Is there a gap in a four-state chain with the moves 01 ↔ 20, 03 ↔ 32 and 11 ↔ 13?

Each site of an infinite chain has the states |0⟩, |1⟩, |2⟩, |3⟩, and H = Σhᵢ, where hᵢ acts on 2 consecutive sites as P₁ + P₂ + P₃ + P₄, with orthogonal projectors on
P₁: 3|01⟩ − |20⟩
P₂: |03⟩ + |32⟩
P₃: 2|11⟩ − |13⟩
P₄: |02⟩
Bound Δ, the infimum of the positive spectrum over all finite defects and domain walls between zero-energy states.

All bounds are rounded outwards (lower ones down, upper ones up).

Up to period 3, the repeating patterns on which no term acts are 0, 2, 3, 12, 122 and 123.

On 3 sites, h₁+h₂ splits the strings on which it acts into connected classes:
001 020 (and 1 more with this spectrum): [[9,−3], [−3,11]]/10, characteristic polynomial 10x² − 20x + 9, eigenvalues (10 − √10)/10, (10 + √10)/10
002 (and 5 more with this spectrum): 1
003 032 322: [[1,1,0], [1,2,1], [0,1,1]]/2, eigenvalues 0, 1/2, 3/2
010 200 (and 7 more with this spectrum): [[9,−3], [−3,1]]/10, eigenvalues 0, 1
011 013 201 203 220 232: [[17,−4,−3,0,0,0], [−4,11,0,−3,0,0], [−3,0,10,0,−3,0], [0,−3,0,6,0,5], [0,0,−3,0,1,0], [0,0,0,5,0,5]]/10, characteristic polynomial x(x − 1)(10000x⁴ − 40000x³ + 49600x² − 19200x + 167), eigenvalues 0, 0.00890, 0.760, 1, 1.24, …
030 301 320: [[5,0,5], [0,9,−3], [5,−3,6]]/10, characteristic polynomial x(20x² − 40x + 19), eigenvalues 0, (10 − √5)/10, (10 + √5)/10
103 112 132: [[5,0,5], [0,8,−4], [5,−4,7]]/10, characteristic polynomial x(10x² − 20x + 9), eigenvalues 0, (10 − √10)/10, (10 + √10)/10
111 113 131 133: [[8,−2,−2,0], [−2,5,0,−2], [−2,0,1,0], [0,−2,0,1]]/5, characteristic polynomial x(x − 1)(5x² − 10x + 1), eigenvalues 0, (5 − 2√5)/5, 1, (5 + 2√5)/5

Lower bounds. Let εₘ be the least nonzero level of m consecutive terms with open ends. Terms more than 1 apart commute, so their products are ≥ 0, and ‖h‖ ≤ 1. Squaring the block and adding its translates, as Knabe did, then gives Δ ≥ (mεₘ − 1)/(m − 1), which no length below makes positive. A semidefinite program also looks for a γ for which H² − γH splits into positive m-term pieces and positive distant products, so Δ ≥ γ.
m | largest matrix | εₘ ≥ | in the class of | unknowns in the program | γ | seconds
2 | 6 | 0.00890 | 011 | 4 | fails (≈ −0.79) | 0.04
3 | 14 | 0.00319 | 0103 | 50 | fails (≈ −0.11) | 0.1
4 | 36 | 0.00167 | 00302 | 451 | fails (≈ −0.044) | 0.5
5 | 96 | 0.00125 | 003022 | – | not run | 0.4

Upper bounds. H maps a finite defect in such patterns only to other shapes and positions of it, and any positive level among these is at least Δ (z is the Bloch phase per step, tried at ±1). A search of hundreds of defects for low levels gave these examples:
- …000 222… cannot move. On it H = 1.
- …000 1 000… and …000 2 000… form a closed class, which stays in place. On it 10H = [[9,−3], [−3,11]]. Here the lowest level is (10 − √10)/10 ≤ 0.6838.
- …000 3 222… only hops, in steps of 1. On it 2H = 2 + z + z⁻¹. Its rank is 0 at z = −1 but 1 at z = 1. So a band rises continuously from zero, as about 0.50 times the squared change in wave number.

Hence Δ = 0, and no block of any length could give a positive bound.